Weighted Anderson clusters for the spin-(1, ½, ½) Heisenberg strip of corner-sharing triangles with pendant spins

Each cell n ∈ ℤ has spins aₙ, bₙ and cₙ of lengths 1, ½ and ½ (ħ = 1), and

H = Σₙ [aₙ·bₙ + bₙ·aₙ₊₁ + 2 (aₙ·aₙ₊₁ + bₙ·cₙ)].

Bound the ground-state energy per cell, e, by sharing each coupling among its copies in a finite cluster, equally and then optimally.

Gaps come from the printed, rounded bounds.

If the translates of K add up to H, then e is at least K's lowest level. All bounds are verified and rounded outwards. On the consecutive sites a₁, b₁, c₁, a₂, b₂ (written a₁…b₂), equal shares give

K = (1/2) (a₁·b₁ + a₂·b₂) + b₁·a₂ + 2 (a₁·a₂ + b₁·c₁).

The sectors of K begin at −5.609 for total spin ½ (6 multiplets), −3.912 for 3/2 (7), −1.086 for 5/2 (4) and 3.5 for 7/2 (1). So e ≥ −5.609.

The lowest multiplet has ⟨a₁·b₁⟩ = 0.14 and ⟨a₂·b₂⟩ = −0.29. To first order, moving part of a positive coupling to a copy with a higher mean raises the level. Optimizing and rounding gives

K = a₁·b₁ + b₁·a₂ + 2 a₁·a₂ + 2 b₁·c₁.

The sectors of K begin at −5.5 for total spin ½, −3.781 for 3/2, −1 for 5/2 and 3.5 for 7/2. So e ≥ −5.5. These shares leave b₂ out altogether.

Matrix-product states of bond dimension χ give e ≤ −3.566 (χ = 2), −4.238 (χ = 4), −4.299 (χ = 8), −4.352 (χ = 16) and −4.353 (χ = 32 to 48). For 10 of the 20 clusters tried, picked by their results, the table has the lower bound with equal shares, that level's total spin, and the bound with optimized shares. A gap is the distance to −4.353 as a fraction of |e| ≈ 4.353.

cluster | spins | states | equal shares | total spin | gap | optimized | gap | time
a₁…a₂ | 4 | 36 | −5.5 | 0 | 26% | −5.5 | 26% | 0.02 s
c₁…a₃ | 5 | 72 | −5.5 | ½ | 26% | −5.5 | 26% | 0.01 s
a₁…c₂ | 6 | 144 | −5.600 | 0 | 29% | −5.5 | 26% | 0.03 s
a₁…a₃ | 7 | 432 | −4.566 | 1 | 4.9% | −4.557 | 4.7% | 0.02 s
b₁…c₃ | 8 | 576 | −5.606 | 0 | 29% | −5.5 | 26% | 0.04 s
a₁…b₃ | 8 | 864 | −4.831 | ½ | 11% | −4.557 | 4.7% | 0.1 s
c₁…a₄ | 8 | 864 | −4.566 | degenerate | 4.9% | −4.557 | 4.7% | 0.1 s
a₁…c₃ | 9 | 1728 | −4.649 | 1 | 6.8% | −4.557 | 4.7% | 0.2 s
a₁…a₄ | 10 | 5184 | −4.639 | 0 | 6.6% | −4.544 | 4.4% | 0.4 s
a₁…b₄ | 11 | 10368 | −4.729 | ½ | 8.6% | −4.544 | 4.4% | 2 s

So −4.544 ≤ e ≤ −4.353. The lower bound comes from the row a₁…b₄, whose shares are listed below. The cluster b₁…c₃, which cuts a₁·b₁, a₁·a₂ on the left and b₃·a₄, a₃·a₄ on the right, leaves an optimized gap of 1.147, which is 5.6 times the 0.204 of a₁…b₃, which cuts b₀·a₁, a₀·a₁ on the left and b₃·a₄, a₃·a₄, b₃·c₃ on the right. On a₁…b₃ optimizing gains 0.274. With the rest kept equal, reweighting aₙ·bₙ and bₙ·aₙ₊₁ alone recovers over 99.9% of the unrounded gain; aₙ·aₙ₊₁ and bₙ·cₙ alone, 3% (separate gains need not add up).

On a₁…b₄, the rounded shares below, listed from left to right, prove e ≥ −4.544. At the optimum, some state of the lowest level gives all copies of a term one mean. The means are uncertified.

term | copies' means at equal shares | new shares | common mean at the optimum | trial state
aₙ·bₙ | 0.01, 0.01, 0.06, −0.67 | 0.34, 0.26, 0.39, 0.01 | −0.044 | −0.054
bₙ·aₙ₊₁ | −0.07, −0.14, −0.14 | 0.41, 0.27, 0.32 | −0.047 | −0.054
aₙ·aₙ₊₁ | −1.68, −1.20, −1.61 | 0.48, 0.98, 0.54 | −1.484 | −1.383
bₙ·cₙ | −0.74, −0.74, −0.74 | 0.95, 0.16, 0.89 | −0.742 | −0.741

Periodic rings have the uncertified energies per cell −3.6425 for 3 cells (above [−4.544, −4.353]) and −4.5339 for 4 (inside).

With coupling J on aₙ·aₙ₊₁ and bₙ·cₙ, the cluster a₁…b₂ has these rounded best shares. The upper bounds use χ ≤ 16.

J | equal-share bound | shares of aₙ·bₙ | e ≥ | e ≤
0.5 | −1.889 | 1, 0 | −1.583 | −1.385
1 | −2.997 | 1, 0 | −2.75 | −2.264
3 | −8.320 | 1, 0 | −8.25 | −6.485
4 | −11.051 | 1, 0 | −11 | −8.628